Young-diagram inequalities for the SU(3) chain with pendant triangles

For each n ∈ ℤ, the sites aₙ, bₙ and cₙ have three states (colours), P swaps two sites, and

H = Σₙ [−P(aₙ, aₙ₊₁) + P(aₙ, bₙ) + P(aₙ, cₙ) + P(bₙ, cₙ)].

Bound the ground-state energy per cell, e, in exact rationals.

Bounds and percentage ranges are rounded outwards (lower ends down, upper ends up), but values after ≈ are rounded to the nearest. The gap and percentages come from the printed bounds.

Averaged over n, let x = ⟨P(aₙ, aₙ₊₁)⟩, y = ⟨P(aₙ, bₙ) + P(aₙ, cₙ)⟩/2 and z = ⟨P(bₙ, cₙ)⟩, so that e = −x + 2y + z. A block here is two groups of sites, with one coupling inside each and one between them. The sum P(A) of all swaps in a group equals Σ(column − row) over the boxes of its Young diagram, which has at most three rows and is written by row lengths. The swaps across are P(A; B) = P(A ∪ B) − P(A) − P(B), and α⊗β → γ gives the diagrams of A, B and A ∪ B. A block's lowest level, averaged over its images under the lattice's symmetries, is a linear inequality on the means, and a linear program combines these.

Single bonds give x ≤ 1, y ≥ −1 and z ≥ −1, so e ≥ −1 − 2 − 1 = −4. Such blocks of three, four, five or six gain nothing in x, y and z alone.

All two-group blocks of up to six among seven consecutive sites (ordered a₁, b₁, c₁, a₂, …), with 10 unknowns, stay at −4.

From above, take products of antisymmetrized blocks. A swap is −1 inside one, and between blocks its mean is the chance of equal colours. Periods of 1, 2, 3 and 4 cells were searched.
- Single sites, repeated every cell: give colour 1 to a₁, colour 2 to b₁ and colour 3 to c₁. Then x = 1, y = 0 and z = 0, so e ≤ −1.
- Pairs, repeated every cell: antisymmetrize b₁c₁ in colours {1, 2}; give colour 3 to a₁. Then x = 1, y = 0 and z = −1, so e ≤ −2.
- Up to three sites, repeated every cell: antisymmetrize a₁b₁c₁ in a singlet. Then x = 1/3, y = −1 and z = −1, so e ≤ −10/3 ≈ −3.3333.

Numerically, weighted clusters of 9 sites certify e ≥ −3.478 (0.6 s for the best cluster tried), and a matrix-product state of bond dimension 32 certifies e ≤ −3.462 (2 s). The gap between the rational bounds −4 and −10/3 is 0.667, about 16% of the best upper bound's depth below the infinite-temperature energy of 2/3. By the numerical bounds, the rational lower bound's own error is 78 to 81% of that gap.

The matrix-product state has x = 0.573, y = −0.945 and z = −1.000 (uncertified). Its excess over −4 is the sum of each inequality's slack times its multiplier:

inequality | slack | multiplier | product
x ≤ 1 | 0.427 | 1 | 0.427
y ≥ −1 | 0.055 | 2 | 0.110
z ≥ −1 | 0.000 | 1 | 0.000

These products, from the rounded means, add up to 0.537.